A particle in a wavy disc with the harmonic 4

A hard wall follows (ρ cos t, ρ sin t), with ρ = 1 + 0.1 cos 4t. Bound the lowest eigenvalue λ of the continuum −∇² inside.

Bounds, including those on the sums u and v, are rounded outwards (lower ones down, upper ones up). Percentages come from the printed bounds.

The area is 1.005π, so Faber–Krahn gives λ ≥ 5.754. In polar coordinates, these two sums solve −∇²ψ = k²ψ exactly, for k = 2.44 and 2.47:

u = J₀(2.44r) + 1.9 J₄(2.44r) cos 4θ − 250 J₈(2.44r) cos 8θ + 290000 J₁₂(2.44r) cos 12θ
v = J₀(2.47r) + 1.8 J₄(2.47r) cos 4θ − 230 J₈(2.47r) cos 8θ + 260000 J₁₂(2.47r) cos 12θ

Along the part of the wall that symmetry doesn't repeat, with each term rounded to four decimals and left out if that gives zero:

t | r | u on the wall | v on the wall
0° | 1.100 | −0.1353 + 0.1770 − 0.0533 + 0.0180 = 0.0064 | −0.1499 + 0.1745 − 0.0538 + 0.0186 = −0.0106
7.5° | 1.087 | −0.1206 + 0.1474 − 0.0243 = 0.0025 | −0.1353 + 0.1452 − 0.0245 = −0.0146
15° | 1.050 | −0.0787 + 0.0760 + 0.0187 − 0.0104 = 0.0056 | −0.0937 + 0.0750 + 0.0189 − 0.0108 = −0.0106
22.5° | 1.000 | −0.0181 + 0.0258 = 0.0077 | −0.0334 + 0.0260 = −0.0074
30° | 0.950 | 0.0459 − 0.0543 + 0.0087 + 0.0032 = 0.0035 | 0.0306 − 0.0536 + 0.0088 + 0.0033 = −0.0109
37.5° | 0.913 | 0.0945 − 0.0820 − 0.0064 = 0.0061 | 0.0794 − 0.0811 − 0.0065 = −0.0082
45° | 0.900 | 0.1126 − 0.0900 − 0.0114 − 0.0017 = 0.0095 | 0.0976 − 0.0889 − 0.0116 − 0.0018 = −0.0047

A fine grid with a bound on the second derivative proves u ≥ 0.0021 and v ≤ −0.0046 on the whole wall. As v(0) = 1, a nodal domain of v lies inside, so λ ≤ 2.47² = 6.1009. If u were negative somewhere inside, that nodal domain would have the level 2.44², and so by Faber–Krahn an area of at least 0.9713π. For r ≤ 0.2, |Jₘ(x)| ≤ (x/2)ᵐ/m! gives u ≥ J₀(0.488) − 0.001 > 0. The remaining area 0.965π is too small. So u is positive, and by Barta λ ≥ 2.44² = 5.9536. Linear programs for the coefficients, which must leave a margin for the gaps in the grid, give:

highest order | lower | upper | gap/upper | time
0 | 4.77 | 7.14 | 33% | 0.2 s
4 | 5.78 | 6.25 | 7.5% | 0.2 s
8 | 5.93 | 6.09 | 2.6% | 0.3 s
16 | 5.997 | 6.021 | 0.40% | 0.4 s
28 | 6.0074 | 6.0104 | 0.050% | 0.6 s

The best lower bound, 6.0074, beats Faber–Krahn by 4.4%.